Grand potential of free fermions on the fluorite net at T = 1

The infinite fluorite net has sites A, B and C in each cell (r₁,r₂,r₃). The bonds are A–B, A–B(−1,0,0), A–B(0,−1,0), A–B(0,0,−1), B–C, B–C(−1,0,0), B–C(0,−1,0), B–C(0,0,−1) and their translates, where a bare letter means cell 0. Spinless fermions hop with the one-particle matrix h, whose elements are −1 on every bond, with site energies −1 on A, C and 1 on B measured from the chemical potential. With Boltzmann's constant 1, bound W = −1/6 − T ln 2 − Ω, where Ω is the grand potential per site.

Bounds are rounded outwards (lower ones down, upper ones up), and the gaps between them come from the printed numbers.

Over h's eigenvalues ε, Ω = ⟨ε⟩/2 − T⟨ln 2cosh(ε/2T)⟩. So W is the mean of g(x) = ln cosh((1/2)√x) over the spectrum of x = h². As a sum of T ln(1 + x/ν²) over Matsubara frequencies ν, g has derivatives of alternating sign. The absolute entries of h map the site weights (2, 3, 2) to (14, 19, 14), at most 7 times as much, so x ≤ 49. The site energies anticommute with the hopping, so x ≥ 1.

Summing the squares in a row of hᵏ gives the diagonal of h²ᵏ.
At A and C, h²: 5×1² = 5; h⁴: 5² + 6×2² + 16×1² = 65; h⁶: 4×15² + 5² + 12×4² + 18×2² + 16×1² = 1205; h⁸: 65² + 6×40² + 12×26² + 4×22² + 4×12² + 6×8² + 24×6² + 24×4² + 24×2² = 26177.
At B, h²: 9×1² = 9; h⁴: 9² + 12×2² = 129; h⁶: 8×15² + 9² + 24×4² + 36×2² = 2409; h⁸: 129² + 12×52² + 6×16² + 24×8² + 12×4² = 52353.

For k = 0, 1, …, the moments mₖ = ⟨xᵏ⟩ begin 1, 19/3, 259/3, 4819/3, 104707/3, 2494099/3, 63040003/3, 1660002643/3. The means of (49 − x)xᵏ begin 128/3, 224, 2624, 43808, 878848, 19723616. Those of (x − 1)xᵏ begin 16/3, 80, 1520, 33296, 796464, 20181968, and with both factors 544/3, 2400, 41184, 835040.

A Gauss, Radau or Lobatto rule replaces the spectrum by a few weighted nodes with the same moments up to order K, fixing none, one or both ends of x's range as nodes. The others are the roots of a polynomial that is orthogonal under the weight which vanishes at those ends. The rule integrates a Hermite interpolant of g, whose remainder has one sign, so rules with a node at 1 give lower bounds and the others upper bounds.
K = 1: Lobatto gives (8/9) g(1) + (1/9) g(49) ≈ 0.1068 + 0.3120, so W ≥ 0.418.
   Gauss gives g(19/3), so W ≤ 0.643.
K = 2: Radau gives (13/21) g(1) + (8/21) g(15) ≈ 0.074 + 0.481, so W ≥ 0.555.
   Radau gives (512/525) g(21/4) + (13/525) g(49) ≈ 0.535 + 0.070, so W ≤ 0.605.
K = 3: Lobatto gives (181/312) g(1) + 0.4144 g(225/17) + (5/912) g(49) ≈ 0.070 + 0.477 + 0.015, so W ≥ 0.562.
   Gauss, from the roots of 13x² − 298x + 765, gives 0.8011 g(2.946) + 0.1989 g(19.98) ≈ 0.265 + 0.309, so W ≤ 0.574.
K = 4: Radau, from the roots of 5x² − 164x + 1035, gives (107/219) g(1) + 0.4172 g((82 − √1549)/5) + 0.09421 g((82 + √1549)/5) ≈ 0.0587 + 0.3419 + 0.1674, so W ≥ 0.5680.
   Radau, from the roots of 181x² − 3754x + 8577, gives 0.76353 g(2.6143) + 0.234819 g(18.1260) + 0.001651 g(49) ≈ 0.22629 + 0.34040 + 0.00464, so W ≤ 0.5714.
K = 5: Lobatto, from the roots of 1251x² − 38510x + 225567, gives 0.47358 g(1) + 0.4129 g(7.869) + 0.11314 g(22.915) + 0.0003685 g(49) ≈ 0.05688 + 0.31718 + 0.19332 + 0.00103, so W ≥ 0.56841.
   Gauss, from the roots of 321x³ − 12779x² + 121199x − 179973, gives 0.635284 g(1.81724) + 0.30327 g(11.762) + 0.06145 g(26.23) ≈ 0.13455 + 0.31950 + 0.11513, so W ≤ 0.56918.
K = 6: Radau, from the roots of 371x³ − 18559x² + 264373x − 992433, gives 0.4347 g(1) + 0.3595 g(5.930) + 0.16804 g(16.135) + 0.037747 g(27.959) ≈ 0.05221 + 0.21872 + 0.22402 + 0.07382, so W ≥ 0.56877.
   Radau, from the roots of 33442x³ − 1262735x² + 11204016x − 15499455, gives 0.610645 g(1.69135) + 0.3151342 g(10.8789) + 0.07410749 g(25.1887) + 0.0001129392 g(49) ≈ 0.120914 + 0.312705 + 0.135088 + 0.000317, so W ≤ 0.56903.

Gaps are relative to the last row's midpoint, W ≈ 0.569, and K = 9 is skipped.
K | W ≥ | W ≤ | gap/W
6 | 0.56877 | 0.56903 | 0.046%
7 | 0.568806 | 0.568868 | 0.011%
8 | 0.568836 | 0.568856 | 0.0035%
10 | 0.5688408 | 0.5688426 | 0.00032%
11 | 0.56884107 | 0.56884154 | 8.3×10⁻⁵%
These rules and 14 exact moments took 0.4 s. The high-temperature series begins with about 0.79167 − 0.44965 + 0.55775 − 0.91974 ≈ −0.01997, with growing terms from the second on. At K = 8, knowing only x ≤ 98 gives W ≤ 0.568861, and having no ceiling W ≤ 0.568868, which multiply the gap by 1.3 and 1.6. A floor of 0 in place of 1 gives W ≥ 0.568825, which multiplies it by 1.6.

Now reverse the hopping's sign on the B–C(−1,0,0) bonds.
At A and C, h²: 5×1² = 5; h⁴: 5² + 3×2² + 16×1² = 53; h⁶: 3×13² + 9² + 5² + 3×4² + 15×2² + 16×1² = 737.
At B, h²: 9×1² = 9; h⁴: 9² + 6×2² = 105; h⁶: 6×13² + 3×9² + 6×4² + 30×2² = 1473.
The moments become 1, 19/3, 211/3, 2947/3, 46243/3, 776179/3, …, first differing at m₂. With the same K for both models, it takes K = 3 to prove that this lowers Ω, by W ≥ 0.583 against the old bound, W ≤ 0.574.